Random springs in a harmonic stacked honeycomb lattice: the zero-point energy

Atoms of mass 1 on the infinite stacked honeycomb lattice (honeycomb layers directly above one another) have one displacement x each. A site has 3 in-plane bonds and 2 interlayer bonds. A bond costs ½K(x_i − x_j)², with K = 2 (in-plane) and 1 (interlayer). Independently, with probability 1/5, each bond has its stiffness multiplied by 4.
Bound the quantum ground-state energy per atom, e, with ħ = 1.

Bounds and ranges, including those in percent, are rounded outwards (lower ends down, upper ends up). Gaps and other percentages come from the printed bounds.

Let ξ = 1 or 4 be the factor on a bond's stiffness, so that ξ_k = ⟨ξᵏ⟩ = 1.6, 4, 13.6, 52, 205.6. With D the force-constant matrix in mass-weighted coordinates, e = ½ tr √D per atom. This is 1.36693 to 1.36701 if every ξ = 1, and 2.73387 to 2.73401 if every ξ = 4. It is jointly concave in the ξ's and, as a trace norm, jointly convex in their square roots. By Jensen's inequality, the uniform crystal with ξ = 1.6 gives e ≤ 1.7292, and that with ξ = 1.44 = ⟨√ξ⟩² gives e ≥ 1.6403. The latter is also the energy of two pure domains, up to rounding.

At most μ₀ = 1 mode per atom can have ω > 0. The moments μ_k = tr Dᵏ per atom are sums over closed walks on the springs. Staying on one has the weight K(1/m_i + 1/m_j), and stepping to another at the same atom ±K/m. Using one bond j times brings a factor ξ_j:
μ₁ = 8ξ₁ = 12.8
μ₂ = 28ξ₂ + 50ξ₁² = 240
μ₃ = 104ξ₃ + 516ξ₁ξ₂ + 228ξ₁³ = 5650.688
μ₄ = 400ξ₄ + 2528ξ₁ξ₃ + 1314ξ₂² + 4900ξ₁²ξ₂ + 720ξ₁⁴ = 151727.872
μ₅ = 1568ξ₅ + 12080ξ₁ξ₄ + 13300ξ₂ξ₃ + 30500ξ₁²ξ₃ + 31280ξ₁ξ₂² + 29160ξ₁³ξ₂ + 2160ξ₁⁵ = 4414019.4816

Now 2e sums ω over the modes, and μ_k sums ω²ᵏ. By Hölder's inequality, e ≤ ½√(μ₀μ₁) ≤ 1.7889 and e ≥ ½√(μ₁³/μ₂) ≥ 1.4780. Polynomials that are nonnegative for ω ≥ 0 and have no odd power beyond ω, summed over the modes, do better:
(ω − 3)²(ω − 5)²(ω² + 16ω + 79) = ω⁶ − 83ω⁴ + 3811ω² − 15360ω + 17775 ≥ 0, so 30720e ≤ 17775μ₀ + 3811μ₁ − 83μ₂ + μ₃, or e ≤ 1.7021.
ω(ω − 3)²(ω − 5)²(79ω³ + 1264ω² + 7201ω + 15360) = 79ω⁸ − 5597ω⁶ + 145549ω⁴ − 2066175ω² + 3456000ω ≥ 0, so 6912000e ≥ 2066175μ₁ − 145549μ₂ + 5597μ₃ − 79μ₄, or e ≥ 1.6139.

Such polynomials with n double roots need the moments up to μ_2n, and the best roots are Gauss nodes. The moments are exact, from an expansion in the fluctuations of ξ with the listed number of terms.
n | μ_2n/μ_(2n−1) | terms | e ≥ | e ≤ | gap/upper bound | seconds from n − 1 to n
2 | 26.9 | 180 | 1.633 | 1.701 | 4.0% | 0.003
3 | 30.7 | 1823 | 1.6657 | 1.6901 | 1.4% | 0.009
4 | 33.0 | 17774 | 1.6765 | 1.6871 | 0.63% | 0.06
5 | 34.7 | 169957 | 1.6807 | 1.6861 | 0.32% | 0.7
6 | 35.9 | 1606915 | 1.6825 | 1.6857 | 0.19% | 10
In all, 1.6825 ≤ e ≤ 1.6857.

The random mixture lies 2.5% to 2.8% above two pure domains. At other probabilities, with n = 5:
probability | μ₁ | μ₂ | e ≥ | e ≤ | excess over domains
0.1 | 10.4 | 154.5 | 1.5247 | 1.5300 | 1.3% to 1.8%
0.25 | 14 | 286.125 | 1.7565 | 1.7619 | 2.7% to 3.2%
0.5 | 20 | 550.5 | 2.1141 | 2.1188 | 3.1% to 3.4%
0.75 | 26 | 871.125 | 2.4378 | 2.4415 | 1.9% to 2.1%
0.9 | 29.6 | 1090.5 | 2.6173 | 2.6206 | 0.7% to 1.0%